A lower bound from overlapping impurity models for a C₁₂H₁₂ hydrocarbon with one pentagon in the Hubbard model

The molecule is C₁₂H₁₂, with the SMILES C=CC=CC1=CC(=C)C=C1C=C. Its 12 carbons, numbered in that order, have one π orbital each, and the 12 bonds are 1–2–…–8, 9–10–11–12, 5–10 and 7–9. The Hamiltonian is H = −t Σ hᵢⱼ + U Σ nᵢ↑nᵢ↓, where hᵢⱼ = Σσ (c†ᵢσ cⱼσ + h.c.) hops along a bond. Here t = 1 and U = 2, so energies are in units of t.

We bound E₀, the lowest energy of this finite lattice model with 12 π electrons, by writing H as small impurity models plus free electrons.

Bounds are rounded outwards (lower ones down, upper ones up). Gaps and their percentages come from the printed numbers.

The Hückel levels are −2.329, −1.678, −1.423, −1.099, −0.523, −0.389, 0.208, 0.576, 1.053, 1.572, 1.913 and 2.119, so 12 free electrons close a shell below a gap of 0.597. The best determinant found, which breaks spin symmetry with |n↑ − n↓| up to 0.58, gives −8.935 and a Lanczos vector of spin 0 over 853,776 determinants gives E₀ ≤ −9.855. The difference, 0.920, serves as the correlation energy.

Let P be the spin-summed density matrix of free electrons at a temperature τ. For τ = 0.5, the best of seven tried for single atoms, the chemical potential is −0.02 and the occupations, each rounded from its full value, are 1.98, 1.93, 1.89, 1.79, 1.46, 1.35, 0.77, 0.47, 0.21, 0.08, 0.04 and 0.03. In P, atom i is tied to just one other orbital, its bath fᵢ ∝ Σ Pᵢⱼcⱼ over j ≠ i. Since 2n↑n↓ = (n − 1)² + (n − 1), we take from H, for each atom, the two-orbital piece (nᵢ − 1)² − vΣσ(c†ᵢσfᵢσ + h.c.) + a(nᵢ − 1) + b(Σσ f†ᵢσfᵢσ − 1), with fᵢ normalized. What remains has no interaction, and the lowest energies of all the parts add up to a lower bound, although the fᵢ overlap. A piece's lowest energy is taken over all electron numbers. Below, fᵢ is row i of 100P, rounded and without its smallest entries; v, a and b are tuned; and the slack is the piece's mean in the trial state less its bound.

atom | fᵢ ∝ | v | a | b | energy ≥ | slack
1 | 65c₂ − 12c₄ | 0.32 | 0.25 | 0.22 | −0.3161 | 0.061
2 | 65c₁ + 53c₃ − 8c₅ | 0.63 | 0.12 | 0.15 | −0.8558 | 0.053
3 | 58c₄ + 53c₂ − 9c₆ − 7c₁₀ | 0.43 | 0.25 | 0.21 | −0.4951 | 0.089
4 | 58c₃ + 50c₅ − 12c₁ − 7c₇ − 7c₉ − 6c₁₁ | 0.45 | 0.22 | 0.14 | −0.5307 | 0.074
5 | 52c₆ + 50c₄ + 43c₁₀ − 9c₈ − 8c₂ − 8c₁₂ − 7c₉ − 5c₇ | 0.58 | 0.22 | 0.26 | −0.7635 | 0.085
6 | 52c₅ + 49c₇ − 9c₃ − 7c₉ − 7c₁₀ − 7c₁₁ | 0.42 | 0.28 | 0.33 | −0.4780 | 0.106
7 | 57c₈ + 49c₆ + 49c₉ − 7c₄ − 6c₁₁ − 5c₅ − 5c₁₀ | 0.69 | 0.3 | 0.41 | −0.9699 | 0.068
8 | 57c₇ − 9c₅ − 9c₁₀ | 0.28 | 0.29 | 0.13 | −0.2542 | 0.083
9 | 53c₁₀ + 49c₇ − 11c₁₂ − 7c₄ − 7c₅ − 7c₆ | 0.44 | 0.26 | 0.3 | −0.5124 | 0.092
10 | 53c₉ + 48c₁₁ + 43c₅ − 9c₈ − 7c₃ − 7c₆ − 5c₇ | 0.53 | 0.17 | 0.19 | −0.6721 | 0.088
11 | 67c₁₂ + 48c₁₀ − 7c₆ − 6c₄ − 6c₇ | 0.61 | 0.02 | 0.04 | −0.8186 | 0.047
12 | 67c₁₁ − 11c₉ − 8c₅ | 0.33 | 0.24 | 0.23 | −0.3300 | 0.051

The 12 pieces add up to at least −6.9964. H's one-body matrix less theirs has eigenvalues e = −1.712, −1.028, −0.711, −0.534, −0.309, −0.306, −0.305, −0.302, −0.289, −0.197, 0.070 and 0.392, and the remainder is Σ e(n − 1) over those orbitals. With 12 electrons Σ e(n − 1) is at least −3.969, so E₀ ≥ −3.969 − 6.9964 = −10.9654. The 12 pieces' slacks add up to 0.897, which is 81% of the 1.1104 between this and the upper bound. The pieces take so much hopping that the gap at the Fermi level shrinks from 0.597 to almost nothing in the remainder.

With P unrounded, τ sets how far the baths reach. A piece can also be a bond with its baths (orthogonalized to it and each other), any one-body terms and tuned shares of U. Each bound is found and verified in about 0.5 s for atoms and 2.4 s for bonds, and gaps are shares of the correlation energy.

τ | neighbours' share of Σ Pᵢⱼ², i ≠ j | E₀ ≥ from 12 atoms | gap | E₀ ≥ from 12 bonds | gap
0.1 | 85% | −11.312 | 158% | −10.264 | 44%
0.2 | 90% | −11.111 | 137% | −10.270 | 45%
0.3 | 93% | −10.989 | 123% | −10.272 | 45%
0.5 | 97% | −10.965 | 121% | −10.233 | 41%
0.7 | 98% | −11.063 | 131% | −10.210 | 39%
1 | 99% | −11.222 | 149% | −10.236 | 41%
2 | 99.9% | −11.436 | 172% | −10.313 | 50%

Without baths, the bounds and gaps are −14.791 (537%) for atoms, −13.015 (343%) for bonds, −11.364 (164%) for triples and −10.590 (80%) for connected sets of four. At best, −10.210 ≤ E₀ ≤ −9.855. At other U, the best of those temperatures give:

U | best determinant | E₀ ≤ | τ | E₀ ≥ from atoms | gap | τ | E₀ ≥ from bonds | gap
0.5 | −13.369 | −13.431 | 0.1 | −13.555 | 200% | 0.1 | −13.464 | 53%
1 | −11.860 | −12.111 | 0.2 | −12.537 | 170% | 0.1 | −12.226 | 46%
4 | −5.258 | −6.736 | 1 | −8.514 | 120% | 1 | −7.288 | 37%
8 | −2.721 | −3.847 | 2 | −5.448 | 142% | 2 | −4.299 | 40%